Delsarte–Yudin bounds for 82 particles on the sphere S⁴ with the Coulomb repulsion 1/r

N = 82 classical particles lie on the unit sphere in ℝ⁵, and r is the chord between two. The energy E sums 1/r over all 3321 pairs, and E₀ is its minimum.

Bounds are rounded outwards (lower ones down, upper ones up). Gaps come from the printed bounds.

With t = x·y = 1 − r²/2, a pair has f(t) = 1/(2 − 2t)^(1/2). The zonal polynomials of S⁴ are P₁ = t, P₂ = (5t² − 1)/4, P₃ = (7t³ − 3t)/4, P₄ = (21t⁴ − 14t² + 1)/8, P₅ = (33t⁵ − 30t³ + 5t)/8, P₆ = (429t⁶ − 495t⁴ + 135t² − 5)/64, … By the addition theorem, each structure factor S_k = 1 + (1/41) Σ_pairs P_k(t) is a sum of squares. For h = Σ c_k P_k,
E = 3362 c₀ − 41 h(1) + Σ_pairs (f − h) + 41 Σ_(k≥1) c_k S_k,
so E₀ ≥ 3362 c₀ − 41 h(1) if h ≤ f and c₁, c₂, … ≥ 0.

Where should h touch f? The uniform moments are ⟨t^j⟩ = 0, 1/5, 0, 3/35, 0, 1/21, 0, 1/33, … If S₁ to S_m vanished, a particle's 81 partners would have Σ t^j = 82⟨t^j⟩ − 1 = −1, 77/5, −1, 211/35, −1, 61/21, −1, 49/33, … up to j = m. Rule m, the Gauss or Radau quadrature for these sums, puts w partners at each root t of a polynomial. As f's derivatives are nonnegative, its Hermite interpolant there is an h ≤ f. Each has c_k ≥ 0, and proves E₀ ≥ 41 Σ w f. The last column is the rule's own 1 + Σ w P_(m+1)(t), which no real configuration can make negative. All entries are calculated from the unrounded t and w.
m | polynomial | t (w) | f(t) | lower bound | S_(m+1)
1 | 81t + 1 | −0.012 (81) | 0.7028 | 2333 | −19
2 | (t + 1)(50t − 9) | −1 (13.2), 0.180 (67.8) | 0.5000, 0.7809 | 2441 | −21
3 | 95t² + 5t − 18 | −0.462 (39.2), 0.410 (41.8) | 0.5847, 0.9204 | 2517.1 | −8.0
4 | (t + 1)(63t² − 13t − 9) | −1 (3.79), −0.289 (45.2), 0.495 (32) | 0.5000, 0.6229, 0.9950 | 2537.7 | −8.0
5 | 217t³ + 35t² − 83t − 5 | −0.676 (17.04), −0.059 (41.36), 0.574 (22.6) | 0.5461, 0.6870, 1.084 | 2550.89 | −3.1
6 | (t + 1)(273t³ − 21t² − 91t + 3) | −1 (1.31), −0.557 (22.64), 0.033 (37.61), 0.601 (19.44) | 0.5000, 0.5667, 0.7190, 1.120 | 2553.94 | −1.5
7 | 168t⁴ + 105t³ − 77t² − 35t + 3 | −0.846 (4.72), −0.463 (23.32), 0.075 (34.57), 0.609 (18.39) | 0.5204, 0.5846, 0.7351, 1.131 | 2554.610 | 3.0
At m = 8, the rule has a root outside (−1, 1). Rule 7 has S₉ = 4.6, S₁₀ = −1.4, S₁₁ = −1.2, S₁₂ = 2.0, S₁₃ = 1.0.

For an explicit h of degree 5, round the nodes to −0.7, −0.7, −0.1, −0.1, 0.6, 0.6 (doubled where h is tangent). Calculated unrounded and shown to 5 decimals, f's divided differences are
order 0: 0.54233, 0.54233, 0.6742, 0.6742, 1.11803, 1.11803
order 1: 0.15951, 0.21979, 0.30645, 0.63405, 1.39754
order 2: 0.10047, 0.14444, 0.46799, 1.09071
order 3: 0.07329, 0.24888, 0.88959
order 4: 0.13508, 0.49285
order 5: 0.27521
h = 0.54233 + 0.15951(t + 0.7) + 0.10047(t + 0.7)² + 0.07329(t + 0.7)²(t + 0.1) + 0.13508(t + 0.7)²(t + 0.1)² + 0.27521(t + 0.7)²(t + 0.1)²(t − 0.6)
= 0.70666 + 0.34432t + 0.21778t² + 0.23987t³ + 0.41029t⁴ + 0.27521t⁵
= 0.78538 + 0.51265 P₁ + 0.39305 P₂ + 0.28004 P₃ + 0.1563 P₄ + 0.06672 P₅.
Here f − h = (t + 0.7)²(t + 0.1)²(t − 0.6)² f⁽⁶⁾(ξ)/720 ≥ 0, h(1) = 2.1941 and E₀ ≥ 2550.4.

Rule 7 violates S₁₀ ≥ 0. Linear programs go further, with h ≤ f proved in interval arithmetic.
degree | k > 7 held at S_k ≈ 0 | nearest shells t (w) with w ≥ 0.01, uncertified | lower bound | next S_k ≤ −0.002 (k ≤ 24) | seconds
10 | 10 | −0.439 (22.41), 0.08 (33.99), 0.61 (18.3) | 2554.647 | S₁₁ = −2.3 | 0.08
11 | 10, 11 | −0.27 (14.72), 0.105 (30.38), 0.612 (17.99) | 2554.746 | S₁₂ = −0.61 | 0.08
12 | 10, 11, 12 | −0.211 (14.26), 0.115 (28.57), 0.613 (17.91) | 2554.769 | S₁₉ = −0.35 | 0.08
19 | 10, 11, 12, 19 | −0.208 (14.21), 0.116 (28.45), 0.613 (17.9) | 2554.770 | – | 0.1

The best of 1000 numerical descents has, numerically, 17 kinds of site, with t from −1 to 0.732. Its verified energy gives 2554.770 ≤ E₀ ≤ 2555.491. Random positions average 2656.8, so the correlation energy (the amount that the upper bound saves) is 101.3. Relative to the correlation energy, the gap is 220% at degree 1, 113% at 2, 38% at 3, 18% at 4, 4.5% at 5, 1.5% at 6, 0.87% at 7, 0.83% at 10, 0.74% at 11, 0.71% at 12 and 0.71% at 19.

Of the remaining gap of 0.721, Σ (f − h) supplies 57.0% (all shares are uncertified, and from unrounded values). Here the trial's pairs are assigned to the relaxed optimum's nearest shell in t:
r | partners, relaxed | partners, trial | share of gap
0.880 | 17.9 | 18.44 | 46.8%
1.330 | 28.5 | 31.71 | 9.0%
1.554 | 14.2 | 11.61 | 0.1%
1.763 | 17.4 | 18 | 0.7%
1.929 | 2.54 | 0.24 | under 0.1%
1.989 | 0.49 | 1 | 0.4%
The S_k supply 43.0%, with under 0.1% from those that the next table leaves out. Forbidding P_k at degree 19 adds the last column to the relative gap. A 0 means zero within the solvers' tolerance.
k | c_k | relaxed S_k | trial S_k | share of gap | loss
1 | 0.525 | 0 | 0 | 0% | 652%
2 | 0.419 | 0 | 4.9×10⁻⁵ | 0.1% | 188%
4 | 0.210 | 0 | 0.0092 | 11.0% | 33%
5 | 0.117 | 0 | 0 | 0% | 14%
6 | 0.0503 | 0 | 0.025 | 7.0% | 3.1%
7 | 0.0130 | 0 | 0 | 0% | 0.44%
8 | 0 | 3.7 | 4.8 | 0% | 0
9 | 0 | 2.6 | 0 | 0% | 0
10 | 0.00237 | 0 | 1.3 | 17.6% | 0.069%
12 | 0.00110 | 0 | 1.2 | 7.3% | 0.023%

No slack term can exceed the gap, so a ground state has every r ≥ 0.35 (by interval bounds on the last f − h; the trial's least is 0.732) and S₁ ≤ 0.721/(41c₁) ≤ 0.034, or |Σx| ≤ 1.7.